Free energy of a four-state model with exclusions on the square lattice

Each site of the infinite square lattice is in one of the states a, b, c, d. Nearest neighbours may not form the pairs ac, ad, bb or cd, in either order. The states have activities (1, 3, 3, 1). Bound κ = lim Z^(1/N), where Z sums these weights on a rectangle of N sites with free boundaries. The free energy per site is −kT ln κ.

Bounds are rounded outwards (lower ones down, upper ones up), and the gaps between them come from the printed numbers.

Let λₙ and μₙ be the growth factors of Z per row on an open strip and on a cylinder, with rows of n sites. Building Z column by column instead uses a matrix S that is symmetric, because the weights are mirror symmetric. Rayleigh's principle for S, with half of a strip as trial vector, gives κ^(n−m) ≥ λₙ/λₘ for odd m < n, and tr Sⁿ gives κⁿ ≤ μₙ for even n (Calkin–Wilf).

Each growth factor is the top eigenvalue of a transfer matrix T. Rows equivalent under spatial symmetry or exchanging a with d form one class. Entry (i, j) sums the weights of all rows of class j that can follow one of class i. Rows that are forbidden, or that nothing can follow, are left out.

Strip of 1, on a, b, c: T = [1 3 0; 2 0 3; 0 3 3] has the characteristic factor x² − 7x + 9, so λ₁ = (7 + √13)/2 ≈ 5.3028.
Strip of 2, on aa, ab, bc, cc: T = [1 6 0 0; 1 6 9 0; 0 6 9 9; 0 0 18 9] maps (4, 15, 29, 36) to (94, 355, 675, 846), so 675/29 ≤ λ₂ ≤ 355/15. Numerically, λ₂ ≈ 23.401. Closing it changes nothing, so μ₂ = λ₂.
Strip of 3, on aaa, aab, aba, abc, abd, bab, bcb, bcc, cbc, ccc: T = [1 6 3 0 0 9 0 0 0 0; 1 3 3 9 3 0 0 0 0 0; 1 6 0 0 0 18 27 0 0 0; 0 3 0 0 0 18 27 27 0 0; 0 6 0 0 0 18 27 0 0 0; 1 0 6 36 6 0 0 0 27 0; 0 0 6 36 6 0 0 0 27 27; 0 0 0 18 0 0 0 27 27 27; 0 0 0 0 0 18 27 54 0 27; 0 0 0 0 0 0 27 54 27 27] maps (11, 13, 60, 108, 60, 100, 166, 189, 222, 261) to (1169, 1382, 6371, 11424, 6360, 10613, 17649, 20088, 23535, 27729), so 11424/108 ≤ λ₃ ≤ 17649/166. Numerically, λ₃ ≈ 106.18.
Cylinder of 3, on aaa, aab, bcc, ccc: T = [1 9 0 0; 1 6 0 0; 0 0 54 27; 0 0 81 27] has the characteristic factor x² − 81x − 729, so μ₃ = (81 + 27√13)/2 ≈ 89.175.
Strip of 4, on aaaa, aaab, aaba, aabc, aabd, abab, abcb, abcc, abdb, baab, babc, bcbc, bccb, bccc, cbcc, cccc: T = [1 6 6 0 0 18 0 0 0 9 0 0 0 0 0 0; 1 3 6 9 3 9 0 0 9 0 27 0 0 0 0 0; 1 6 3 0 0 9 27 0 9 9 0 0 0 0 0 0; 0 3 0 0 0 9 27 27 9 9 0 0 0 0 0 0; 0 3 0 0 3 9 27 0 9 9 0 0 0 0 0 0; 1 3 3 9 3 18 54 0 18 0 54 81 0 0 0 0; 0 0 3 9 3 18 54 0 18 0 54 81 0 81 0 0; 0 0 0 9 0 0 0 0 0 0 54 81 81 81 0 0; 0 3 3 9 3 18 54 0 18 0 54 81 0 0 0 0; 1 0 6 18 6 0 0 0 0 0 0 0 0 0 0 0; 0 3 0 0 0 18 54 54 18 0 54 81 0 0 81 0; 0 0 0 0 0 18 54 54 18 0 54 81 0 81 81 81; 0 0 0 0 0 0 0 108 0 0 0 0 0 0 162 81; 0 0 0 0 0 0 54 54 0 0 0 81 0 81 162 81; 0 0 0 0 0 0 0 0 0 0 54 81 81 162 81 81; 0 0 0 0 0 0 0 0 0 0 0 162 81 162 162 81], so λ₄ ≈ 483.63.
Cylinder of 4, on aaaa, aaab, abab, abcb, abdb, bcbc, bccc, cccc: T = [1 12 18 0 0 0 0 0; 1 9 9 27 9 0 0 0; 1 6 18 108 18 81 0 0; 0 3 18 108 18 81 81 0; 0 6 18 108 18 81 0 0; 0 0 18 108 18 81 162 81; 0 0 0 54 0 81 243 81; 0 0 0 0 0 162 324 81] maps (1, 3, 22, 35, 22, 64, 71, 91) to (433, 1369, 9775, 15516, 9774, 28629, 31698, 40743), so 433 ≤ μ₄ ≤ 1369/3. Numerically, μ₄ ≈ 446.62.

Each eigenvalue lies between a Rayleigh quotient and the largest ratio (Tv)ᵢ/vᵢ of a positive vector (Collatz–Wielandt), and what follows uses those enclosures unrounded, or the exact values. The table takes the best m, and gives the least gap so far in ln κ over the estimated entropy, Δ ≈ 0.44 per site. The time at n = 5 includes finding μ₅.
n | m | κ ≥ | κ ≤ | gap/Δ | time
2 | 1 | 4.4129 | 4.8375 | 21% | <0.01 s
3 | 1 | 4.4748 | – | 18% | <0.01 s
4 | 3 | 4.5546 | 4.5972 | 2.1% | <0.01 s
5 | 3 | 4.5568 | – | 2.0% | 0.01 s
6 | 5 | 4.5604 | 4.5693 | 0.44% | 0.04 s
7 | 5 | 4.5607 | – | 0.43% | 0.04 s
8 | 7 | 4.5611 | 4.5635 | 0.12% | 1 s
9 | 7 | 4.5611 | – | 0.12% | 2 s

Parity matters here: μ₃^(1/3) = 4.468 is below κ. The trial vector may also weight the states a, b, c, d along each side of the strip: (2, 3, 4, 2) lifts √(λ₃/λ₁) from 4.4748 to 4.5566, and (5, 4, 5, 0) lifts √(λ₅/λ₃) from 4.5568 to 4.5610.

Altogether 4.5611 ≤ κ ≤ 4.5635, so 1.51756 ≤ ln κ ≤ 1.51809. With all weights raised to the powers 1 ∓ 0.1, μ₈ gives κ ≤ 4.0972 and κ ≤ 5.0849. As ln κ is convex in that power, chords to κ ≥ 4.5611 bound its slope, the mean log weight per site: 1.072 ≤ ⟨ln w⟩ ≤ 1.088. So the entropy has 0.429 ≤ ln κ − ⟨ln w⟩ ≤ 0.447.